Choosing N-representability conditions beyond P, Q and G: 4 electrons in 7 orbitals of VS⁺ at 2.85 Å

VS⁺, with its nuclei 2.85 Å apart along z. We keep 4 electrons in 7 localized ROHF/def2-SVP orbitals of the triplet, and freeze the other 34. Filled in the mean field: 1 = dyz(V). Half filled: 2 = dx²−y²(V), 3 = dxz(V). Empty: 4 = py(S), 5 = s(V), 6 = dxy(V), 7 = dz²(V).

H = Σ h_pq E_pq + ½ Σ (pq|rs)(E_pq E_rs − δ_qr E_ps), where E_pq = a_p†a_q + b_p†b_q, and a and b annihilate up and down electrons. Our bounds are for this finite model, defined by these rounded integrals, with h_pq = h_qp, (pq|rs) = (qp|rs) = (rs|pq) and all others zero. Repulsion integrals under 2 were replaced by their mean field. All energies are in millihartree.
h11 = −2207, h22 = −2372, h33 = −2369, h44 = −1090, h55 = −1343, h66 = −2349, h77 = −2334, h14 = 370, h25 = 40, h27 = 2, h57 = 88
(11|11) = 579, (11|22) = 583, (11|33) = 587, (11|44) = 245, (11|55) = 293, (11|66) = 581, (11|77) = 598, (22|22) = 703, (22|33) = 653, (22|44) = 218, (22|55) = 307, (22|66) = 664, (22|77) = 631, (33|33) = 702, (33|44) = 223, (33|55) = 305, (33|66) = 640, (33|77) = 652, (44|44) = 438, (44|55) = 186, (44|66) = 218, (44|77) = 229, (55|55) = 237, (55|66) = 306, (55|77) = 304, (66|66) = 685, (66|77) = 624, (77|77) = 685
(12|12) = 24, (13|13) = 23, (14|14) = 62, (15|15) = 8, (16|16) = 23, (17|17) = 15, (23|23) = 25, (24|24) = 3, (25|25) = 9, (26|26) = 15, (27|27) = 29, (34|34) = 3, (35|35) = 7, (36|36) = 26, (37|37) = 21, (45|45) = 3, (46|46) = 2, (47|47) = 2, (56|56) = 9, (57|57) = 9, (67|67) = 29
(11|14) = −118, (11|25) = −16, (11|27) = 9, (11|57) = −21, (22|14) = −130, (22|25) = −14, (22|27) = −2, (22|57) = −27, (33|14) = −129, (33|25) = −10, (33|27) = −16, (33|57) = −22, (44|14) = 60, (44|25) = −3, (44|57) = 6, (55|14) = −36, (55|25) = −3, (55|57) = −7, (66|14) = −129, (66|25) = −14, (66|27) = 3, (66|57) = −27, (77|14) = −131, (77|25) = −15, (77|57) = −23
(12|15) = −4, (12|17) = −5, (12|24) = −8, (12|36) = −12, (12|47) = 2, (13|26) = 2, (13|34) = −8, (13|56) = 4, (13|67) = −12, (14|25) = 4, (14|27) = −3, (14|57) = 9, (15|36) = 4, (16|23) = 11, (16|35) = 2, (16|37) = 8, (16|46) = −7, (17|24) = 2, (17|36) = 5, (17|47) = −5, (23|35) = 2, (23|37) = 8, (23|46) = −3, (24|36) = 4, (25|27) = −5, (26|67) = −3, (27|57) = −2, (34|67) = 4, (36|47) = −2, (37|46) = −3, (56|67) = −5

How cheaply can we bound the energy E of the lowest triplet to within 10? The variational 2-RDM (two-electron reduced density matrix) lower bound, or bootstrap, is a semidefinite program. Its unknowns are the one- and two-body moments (expectation values), and it minimizes ⟨H⟩ under conditions that the true state meets. The moments that it finds, the minimizer, need not be those of any state. They can be taken real, and averaged over spin rotations and the changes of orbitals' signs that leave H unchanged. For an open shell, averaging over rotations makes the program smaller but the bound weaker. We start with the sum rules ⟨N⟩ = 4, ⟨E_pq N⟩ = 4⟨E_pq⟩ and ⟨S²⟩ = 2, and with ⟨O†O⟩ ≥ 0 for every O that removes two electrons (the P condition), adds two (Q) or moves one (G). At each step we try further conditions, going on to larger ones, up to a limit, if none gains much. We shortlist them by their results, and from that list keep the cheapest that meets the target, or else the cheapest that gains at least two thirds as much as the best.

For orbital 1, say, α1 = a1†a1, β1 = b1†b1, n1 = E11, m1 = 2 − n1, q1 = n1 − 1, S1 is its spin, and z1, s1 and d1 project on zero, single and double occupation. A configuration lists the number of electrons in each orbital. The upper bound comes from a truncated configuration-interaction (CI) trial state, here CI in the configurations 2110000, 1111000 and 0112000, at −5681.95. Its main configurations, with their weights rounded down, are 2110000 58.1%, 1111000 36.5%, 0112000 5.3%. We build several such states with the help of full CI, which is affordable here, and pick one with a small error. Full CI also guides the search, by showing how much is left to gain. Numbers are computed in floating point unless they are called proved. Proved bounds are rounded outwards. Unproved energies and gains can be off by 1 in their last digit, as we round them so that they add up. Working uses the printed numbers, an expectation value given without working uses the unrounded moments, and a 0 may be a small number rounded.

Step 1. P, Q and G give −5715.65, which leaves a gap of 33.70. We show a few of the moments, rounded, in units of 10⁻³. We mostly pick ones that differ a lot from the trial state's, or that a test below depends on.
moment | meaning | trial state | minimizer
d6 | dxy(V) doubly occupied | 0 | 5
m1 | holes in dyz(V) | 472 | 1009
n4 | electrons in py(S) | 472 | 358
n6 | electrons in dxy(V) | 0 | 621
q2n6 | excess electrons in dx²−y²(V) times electrons in dxy(V) | 0 | −369
S4·S6 | spin correlation of py(S) and dxy(V) | 0 | −121
E72 | an electron from dx²−y²(V) to dz²(V) | 0 | 11
Against the trial state, the minimizer changes the terms of H that move no electrons by −30.6. Among the others, it saves most on moving an electron from dx²−y²(V) to dz²(V) (−9.1), then two electrons from dyz(V) and dxz(V) to dx²−y²(V) and dxy(V) (−7.7), then an electron from s(V) to dz²(V) (−7.5).

To find the numbered tests, we scan thousands of simple inequalities at the minimizer, and pick a few that it breaks, favouring short ones with a large estimated gain. For contrast, we sometimes add one that it meets.

(1) X = q2 + n6, the electrons in dx²−y²(V) and dxy(V) less 1, takes integer values, so X² ≥ X.
⟨X⟩ = ⟨q2 + n6⟩ = −266 + 621 = 355
⟨X²⟩ = ⟨1 + n6 − s2 + 2 d6 + 2 q2n6⟩ = 1000 + 621 − 732 + 2(5) + 2(−369) = 161
⟨½X(X − 1)⟩ = ½(161) − ½(355) = −97, which is impossible. The trial state gives 0.

(2) While py(S) holds one electron, the other orbitals have spin ½ or 3/2, to make 1 in all. Then S4·S = ½(S² + S4² − (S − S4)²) is 1 or −½. So S4·S ≥ −½ s4.
⟨S4·S⟩ = ⟨¾ s4 + S1·S4 + S2·S4 + S3·S4 + S4·S5 + S4·S6 + S4·S7⟩ = ¾(313) + (−47) + (−196) + (−193) + (−1) + (−121) + (−115) ≈ −438
⟨½ s4 + S4·S⟩ = ½(313) + (−438) = −281.5, which is impossible. The trial state gives 16.1.

Erdahl's T1 condition is ⟨O†O + OO†⟩ ≥ 0 for any sum O of products of three annihilators. The three-body terms cancel. T2 is like T1, but for products of a creator followed by two annihilators. Braces limit O to some orbitals. Three sets in braces give the orbitals for each of O's three factors. Doublet or quartet limits O to that spin. We can ask that a few orbitals have a positive reduced density matrix, with only the electron numbers and spins that the other orbitals can complete. Its higher moments are new unknowns, shared with any other condition on those orbitals.
A condition's cost is its number of Lagrange multipliers: one for an equation or inequality, and r(r + 1)/2 for each spin block with r rows, which makes 3724 for P, Q and G. Its least eigenvalue is that of its matrix at the current minimizer, in the moments' units, with a row for each distinct product of operators. Its gain is the rise in the bound when we add it and solve again. A density matrix has a row for each allowed state. Higher moments are chosen to make the least eigenvalue as large as possible, even where kept conditions share them.
To search for good orbitals for a type of condition, we estimate the gains of many choices, solve with up to three of the most promising, and list the best. Other candidates may just take the orbitals of a numbered test. In all we solve with 11 conditions, and list 6.
condition | cost | least eigenvalue | gain
(1) alone | 1 | – | 1.99
(2) alone | 1 | – | 4.65
T2 on {2,4,7}†{3}{2,4,7} | 216 | −23 | 0.24
T1 on {1,2,3,4} | 220 | 83 | 0.00
density matrix of {2,3,6,7} | 427 | −3.5 | 4.84
quartet T2 on {2,3,4}†{1,3,4,7}{2,3,4,7} | 465 | −32 | 0.36
We keep (2) alone, and the gap falls to 29.05.

Step 2.
moment | meaning | trial state | minimizer
n6 | electrons in dxy(V) | 0 | 625
n7 | electrons in dz²(V) | 0 | 511
q2n5 | excess electrons in dx²−y²(V) times electrons in s(V) | 0 | −31
q2n6 | excess electrons in dx²−y²(V) times electrons in dxy(V) | 0 | −378
E72 | an electron from dx²−y²(V) to dz²(V) | 0 | −14

(3) X = q2 + n5 + n6, the electrons in dx²−y²(V), s(V) and dxy(V) less 1, takes integer values, so X² ≥ X.
⟨X⟩ = ⟨q2 + n5 + n6⟩ = −272 + 63 + 625 = 416
⟨X²⟩ = ⟨1 + n5 + n6 − s2 + 2 d5 + 2 d6 + 2 q2n5 + 2 q2n6 + 2 n5n6⟩ = 1000 + 63 + 625 − 717 + 2(1) + 2(6) + 2(−31) + 2(−378) + 2(46) = 259
⟨½X(X − 1)⟩ = ½(259) − ½(416) = −78.5, which is impossible. The trial state gives 0.

(4) X = α2 + β2 + α5 + α6 + β6 − 1 takes integer values, so X(X − 1) ≥ 0.
⟨½X(X − 1)⟩ = ⟨1 − α2 − β2 − α5 − α6 − β6 + α2β2 + α2α5 + β2α5 + α2α6 + β2α6 + α2β6 + β2β6 + α5α6 + α5β6 + α6β6⟩ = 1000 − 364 − 364 − 31 − 312 − 312 + 5 + 8 + 8 + 82 + 42 + 42 + 82 + 11 + 12 + 6 = −85, which is impossible. The trial state gives 0.

We solve with 14 conditions, and list 9.
condition | cost | least eigenvalue | gain
(3) alone | 1 | – | 0.96
(4) alone | 1 | – | 1.60
density matrix of {2,5,6} | 77 | −6.8 | 1.80
T2 on {2,6,7}†{7}{1,3,4} | 216 | −19 | 0.01
density matrices of {1,2,6}, {1,2,7} and {2,4,7} | 231 | −7.8 | 2.15
density matrix of {2,3,6,7} | 427 | −3.4 | 4.78
density matrix of {1,2,3,6} | 427 | −5.4 | 5.66
quartet T2 on {1,2,4}†{1,3,4,6}{2,3,4,6} | 465 | −11 | 0.01
doublet T2 on {2,3,7}†{1,6}{2,3,7} | 666 | −44 | 0.26
We keep the density matrix of {1,2,3,6}, and the gap falls to 23.39.

Step 3.
moment | meaning | trial state | minimizer
m1 | holes in dyz(V) | 472 | 964
n6 | electrons in dxy(V) | 0 | 573
n7 | electrons in dz²(V) | 0 | 543
E72 | an electron from dx²−y²(V) to dz²(V) | 0 | 3
E75 | an electron from s(V) to dz²(V) | 0 | −155

(5) Let T = S2 + S6, the spin of dx²−y²(V) and dxy(V), and R = S − T. They must couple to spin 1, so T·S = ½(S² + T² − R²) is 0 if T² = 0, and otherwise has these ranges: T² = ¾, −½ to 1; T² = 2, −1 to 2. So 2 + 4 T² − 5 T·S ≥ 0.
⟨T²⟩ = ⟨¾ s2 + ¾ s6 + 2 S2·S6⟩ = ¾(693) + ¾(560) + 2(66) ≈ 1072
⟨T·R⟩ = ⟨S1·S2 + S2·S3 + S2·S4 + S2·S5 + S2·S7 + S1·S6 + S3·S6 + S4·S6 + S5·S6 + S6·S7⟩ = 36 + 98 + (−78) + (−15) + 77 + (−20) + 62 + (−68) + (−7) + 85 = 170
With T·S = T² + T·R, ⟨2 + 4 T² − 5 T·S⟩ = ⟨2 − T² − 5 T·R⟩ = 2000 − 1072 − 5(170) = 78, so it holds. The trial state gives 456.

T2′ extends T2 by letting each of its two squares add its own single annihilators, on any of the same orbitals, to O.
We solve with 31 conditions, and list 12. From a long list like this one we also drop some at random, but never the best of all.
condition | cost | least eigenvalue | gain
T1 on {1,2,3} | 37 | 113 | 0.00
density matrices of {1,2,7}, {1,3,4} and {2,4,7} | 231 | −3.5 | 0.47
T2 on {2,6,7}†{1,3}{6,7} | 378 | −35 | 0.21
doublet T2 on {2,6,7}†{6,7}{1,3,4} | 666 | −44 | 0.36
density matrices of {1,2,3,7} and {1,2,6,7} | 854 | −3.7 | 3.95
quartet T2 on {1,3,4}†{1,3,5,6,7}{2,3,5,6,7} | 1035 | −12 | 0.04
doublet T2 on {2,3,6}†{1,3}{2,3,5,6,7} | 1653 | −61 | 0.70
T2′ on {2,3,5,7} | 2928 | −20 | 0.66
quartet T2 on {1,3,4,5}†{1,3,4,5,6,7}{2,3,4,5,6,7} | 3570 | −29 | 0.16
T2 on {1,2,4,6,7}†{1,2,7}{3,6,7} | 4475 | −74 | 1.90
T2 on {1,2,3,6,7}†{1,3,6,7}{1,2,3,6,7} | 8535 | −113 | 3.72
T2 on {1,2,3,4,6,7}†{1,2,3,5,7}{1,3,5,6,7} | 25005 | −123 | 8.10
We keep T2 on {1,2,3,4,6,7}†{1,2,3,5,7}{1,3,5,6,7}, and the gap falls to 15.29.

Step 4. The unit is now 10⁻⁴.
moment | meaning | trial state | minimizer
n4 | electrons in py(S) | 4718 | 3016
n6 | electrons in dxy(V) | 0 | 4916
n7 | electrons in dz²(V) | 0 | 3616
m1n5 | holes in dyz(V) times electrons in s(V) | 0 | 1336
E72 | an electron from dx²−y²(V) to dz²(V) | 0 | −476
Against the trial state, the minimizer changes the terms of H that move no electrons by −13.3. Among the others, it saves most on moving an electron from dx²−y²(V) to dz²(V) (−9.0), then an electron from s(V) to dz²(V) (−7.3).

(6) X = m1 − n4 − n5, or 2 less the electrons in dyz(V), py(S) and s(V), takes integer values, so X² ≥ X.
⟨X⟩ = ⟨m1 − n4 − n5⟩ = 7918 − 3016 − 1064 = 3838
⟨X²⟩ = ⟨m1 + n4 + n5 + 2 z1 + 2 d4 + 2 d5 − 2 m1n4 − 2 m1n5 + 2 n4n5⟩ = 7918 + 3016 + 1064 + 2(1958) + 2(219) + 2(19) − 2(5462) − 2(1336) + 2(86) = 2966
⟨½X(X − 1)⟩ = ½(2966) − ½(3838) = −436, which is impossible. The trial state gives 0.

condition | cost | least eigenvalue | gain
(6) for every choice of orbitals | 35 | – | 0.43
density matrix of {1,4,5} | 77 | −20 | 0.31
density matrices of {1,2,3,7} and {1,2,6,7} | 854 | −24 | 1.61
all of T1 | 6958 | 356 | 0.00
T2 on {1,2,4,5,7}†{1,2,4,7}{1,2,4,5,7} | 8535 | −346 | 0.41
quartet T2 | 10878 | −139 | 0.46
doublet T2 on {1,2,3,4,5,6,7}†{1,2,3,4,7}{1,2,3,5,7} | 28441 | −397 | 1.16
T2′ on {1,2,3,4,6,7} | 30201 | −533 | 2.44
all of T2′ | 74781 | −664 | 6.56
We keep all of T2′, and the gap falls to 8.73.

These four additions cost 100214, and meet the target. Leaving out each addition in turn would lose 0.41, 1.42, 0.00 and 6.56. So T2 on {1,2,3,4,6,7}†{1,2,3,5,7}{1,3,5,6,7}, the costliest that the target can spare, could now be dropped, which would save 25005 and leave a gap of 8.73. For comparison, P, Q and G would leave 33.70 with all of T1 at a cost of 6958, or 10.61 with all of T2′ at a cost of 74781.

For the member of the multiplet with Sz = S, which S₊ annihilates, instead of the average over rotations, P, Q and G alone would cost 10675 and leave an energy gap of 17.76.

For the conditions that we kept, the Lagrange multipliers write H as a constant plus terms with nonnegative expectation values (a sum-of-squares certificate, too long to print). Rounding them and the trial state, checking in exact arithmetic and rounding the result outwards proves −5690.68 ≤ E ≤ −5681.95.
Evaluating the certificate in the trial state shows where the remaining gap is, rounded so as to add up: 0.81 in P, 0.29 in (2), 1.01 in the density matrix of {1,2,3,6} and 6.62 in all of T2′. The other conditions have under 0.01 each. Full CI gives −5685.81, so 3.86 of the gap is the trial state's own error.